The hyperfine ground state of a metal ion with 8 nuclei

A spin 1, S₁, has H = Σ A S₁·I (model values, MHz) with 6 × ¹⁹F (I = 1/2, A = 8), 1 × ¹⁴N (I = 1, A = 4) and 1 × ⁵¹V (I = 7/2, A = −15). Bound the lowest energy E₀.

Bounds are rounded outwards (lower ones down, upper ones up), term by term in the sums for δ. Errors come from the printed bounds.

E₀ is at least the sum of the minima of H's parts, and for spins a ≤ b a dot product lies between −a(b+1) and ab. Nucleus by nucleus, E₀ ≥ −6×8×(1/2)×(1 + 1) − 4×1×(1 + 1) − 15×1×(7/2) = −108.5.

Call the groups' total spins S₂ to S₄. A star of bonds has no sign problem, so by Perron–Frobenius the ground state has each at its largest size, K = 6×1/2 = 3 for S₂, 1 for S₃ and 7/2 for S₄. Lieb–Mattis gives its total spin, S = |3 + 1 − 7/2 − 1| = 1/2. The collinear state gives E₀ ≤ −1×(8×3 + 4×1 + 15×7/2) = −80.5, and group by group E₀ ≥ −8×1×(3 + 1) − 4×1×(1 + 1) − 15×1×(7/2) = −92.5.

Slice the couplings into nested layers, each with one coupling to a sum of spins S(…):
  4 S₁·S₂ ≥ −4×1×(3 + 1) = −16
  4 S₁·S(2,3) ≥ −4×1×(4 + 1) = −20
  −15 S₁·S₄ ≥ −15×1×(7/2) = −52.5
So E₀ ≥ −88.5.

The negative couplings give at least −52.5, and the positive ones can be treated better. Split S₁ into 2 spins 1/2, and minimize each alone. For spin 1/2 and A > 0 the ground state has every group up and the central spin down, mixed with single flip-flops. Its energy is −ΣAK/2 − δ, where the secular equation reads δ = Σ A²K/(2ΣAK + 2δ − A). Here 2ΣAK = 56 and A²K = 8²×3 = 192, 4²×1 = 16. The right side falls with δ, so upper and lower bounds alternate, starting from half the largest A:
  δ ≤ 4 gives δ ≥ 192/56 + 16/60 ≥ 3.428 + 0.266 = 3.694
  δ ≥ 3.694 gives δ ≤ 192/55.388 + 16/59.388 ≤ 3.467 + 0.27 = 3.737
  δ ≤ 3.737 gives δ ≥ 192/55.474 + 16/59.474 ≥ 3.461 + 0.269 = 3.73
  δ ≥ 3.73 gives δ ≤ 192/55.46 + 16/59.46 ≤ 3.462 + 0.2691 = 3.7311
So E₀ ≥ −52.5 − 2×(56/4 + 3.7311) = −87.9622.

From above, couple spins of sizes a and b to c (a ⊗ b → c), step by step. In a coupled state Sᵢ acts as gᵢS(X) (projection theorem), with g = 1 at first. Joining X to Y adds the energy G times the product S(X)·S(Y), where G = Σ A gᵢgⱼ over the bonds between them:
  Align S(1,4) to 9/2: g = 2/9 for spin 1 and 7/9 for spin 7/2, inner bonds −15×3.5 = −52.5.
  Align S(2,3) to 4: g = 1/4 for spin 1 and 3/4 for spin 3.
  S(1,4) with S(2,3), 9/2 ⊗ 4 → 1/2: product (0.75 − 24.75 − 20)/2 = −22, G = 8×(2/9)×(3/4) + 4×(2/9)×(1/4) = 14/9, energy −308/9.
So E₀ ≤ −52.5 − 308/9 = −1561/18, with S = 1/2.

Diagonalizing 58 states certifies −87.070 ≤ E₀ ≤ −87.069 MHz. Measured from the upper end, and relative to the 6.569 that it gains below the collinear state, the errors are 326% for nuclei, 83% for groups, 22% for layers, 14% for δ and 5.3% for the coupled state. At total Sᶻ = 1/2, ⟨Sᶻ⟩ ≈ 0.363 for S₁, −0.993 for S₂, −0.333 for S₃ and 1.463 for S₄.